The bottom of a frustrated band on an infinite decorated chain of four sites per cell

The operator cᵢ† puts a particle on site i. H is the sum of h over all shifts of the site numbers by multiples of 4. Enclose the lowest one-particle energy E₀ for
  (a) h = (c₁†c₂ − 2c₁†c₃ + c₁†c₄ + 2c₁†c₆ + c₂†c₅ + c₃†c₅ + h.c.) + 2c₁†c₁ − c₂†c₂ + 2c₃†c₃ + 2c₄†c₄
  (b) h = (−2c₁†c₂ + c₁†c₃ + c₁†c₄ − 2c₁†c₆ + c₂†c₅ + c₃†c₅ + h.c.) − c₁†c₁
  (c) h = (c₁†c₂ + c₁†c₃ − 2c₁†c₄ + c₁†c₆ − 2c₂†c₅ + c₃†c₅ + h.c.) − c₁†c₁ + c₂†c₂ + c₃†c₃ + 2c₄†c₄
  (d) h = (2c₁†c₂ − c₁†c₃ − c₁†c₄ + 2c₁†c₆ − c₂†c₅ − 2c₃†c₅ + h.c.) + c₂†c₂

Bounds, including intermediate ones, are rounded outwards (lower ones down, upper ones up). Percentages come from the rounded numbers as printed.

(a) For amplitudes that gain a phase z = exp(ik) per cell, H becomes
  [2, 1 + 2z + z⁻¹, −2 + z⁻¹, 1]
  [1 + 2z⁻¹ + z, −1, 0, 0]
  [−2 + z, 0, 2, 0]
  [1, 0, 0, 2]
Making every hopping negative can only lower E₀, as replacing ψ by |ψ| shows. The least ratio Hψ/ψ of any positive ψ is then a lower bound (Barta). With all hoppings negative and z = 1, (6, 7, 3, 1) goes to (−26, −31, −12, −4), so E₀ ≥ −31/7 ≥ −4.43.

With the true signs, and x = cos k in [−1, 1], the leading minors of H + 3.9 are
  5.9
  −8x² − 6x + 15.11 ≥ 1.11, least at x = 1
  −47.2x² − 23.8x + 74.649 ≥ 3.649, least at x = 1
  −278.48x² − 140.42x + 423.3191 ≥ 4.4191, least at x = 1
The last is never negative and the others are positive, so by Sylvester's criterion E₀ ≥ −3.9. But det(H + 3.8) = −269.12x² − 136.88x + 381.5936 is −24.4064 at x = 1, so a level lies below −3.8.

Hence −3.9 ≤ E₀ ≤ −3.8, a gap of 2.0% of the upper bound's depth below the spectrum's mean (at 5/4). Numerically (uncertified) E₀ ≈ −3.8853, so the upper bound has 85% of the slack.

(b) Now H(z) is
  [−1, −2 − 2z + z⁻¹, 1 + z⁻¹, 1]
  [−2 − 2z⁻¹ + z, 0, 0, 0]
  [1 + z, 0, 0, 0]
  [1, 0, 0, 0]
With all hoppings negative and z = 1, (6, 5, 2, 1) goes to (−36, −30, −12, −6), so E₀ ≥ −6.

With the true signs, the leading minors of H + 4.7 are
  3.7
  8x² − 4x + 4.39 ≥ 3.89, least at x = 0.25
  37.6x² − 28.2x + 11.233 ≥ 5.9455, least at x = 0.375
  176.72x² − 132.54x + 30.7051 ≥ 5.8538, least at x = 0.375
So E₀ ≥ −4.7. But det(H + 4.6) = 169.28x² − 126.96x + 11.8496 is −11.8496 at x = 0.4, so a level lies below −4.6.

Hence −4.7 ≤ E₀ ≤ −4.6, a gap of 2.3% of the upper bound's depth below the spectrum's mean (at −1/4). Numerically E₀ ≈ −4.6683, so the upper bound has 68% of the slack.

(c) Now H(z) is
  [−1, 1 + z − 2z⁻¹, 1 + z⁻¹, −2]
  [1 + z⁻¹ − 2z, 1, 0, 0]
  [1 + z, 0, 1, 0]
  [−2, 0, 0, 2]
With all hoppings negative and z = 1, (3, 2, 1, 1) goes to (−15, −10, −5, −4), so E₀ ≥ −5.

With the true signs, the leading minors of H + 4.1 are
  3.1
  8x² + 2x + 5.81 ≥ 5.685, least at x = −0.125
  40.8x² + 19.431 ≥ 19.431, least at x = 0
  248.88x² + 14.4891 ≥ 14.4891, least at x = 0
So E₀ ≥ −4.1. But det(H + 4) = 240x² − 10 is −10 at x = 0, so a level lies below −4.

Hence −4.1 ≤ E₀ ≤ −4, a gap of 2.1% of the upper bound's depth below the spectrum's mean (at 3/4). Numerically E₀ ≈ −4.0420, so the lower bound has 58% of the slack.

(d) Now H(z) is
  [0, 2 + 2z − z⁻¹, −1 − 2z⁻¹, −1]
  [2 + 2z⁻¹ − z, 1, 0, 0]
  [−1 − 2z, 0, 0, 0]
  [−1, 0, 0, 0]
With all hoppings negative and z = 1, (9, 7, 5, 2) goes to (−52, −38, −27, −9), so E₀ ≥ −52/9 ≥ −5.78.

With the true signs, the leading minors of H + 4.4 are
  4.4
  8x² − 4x + 10.76 ≥ 10.26, least at x = 0.25
  35.2x² − 39.2x + 20.344 ≥ 9.4303, least at x ≈ 0.557
  154.88x² − 172.48x + 65.7536 ≥ 17.7336, least at x ≈ 0.557
So E₀ ≥ −4.4. But det(H + 4.3) = 147.92x² − 165.12x + 44.2771 is −1.5437 at x = 0.6, so a level lies below −4.3.

Hence −4.4 ≤ E₀ ≤ −4.3, a gap of 2.2% of the upper bound's depth below the spectrum's mean (at 1/4). Numerically E₀ ≈ −4.3097, so the lower bound has 90% of the slack.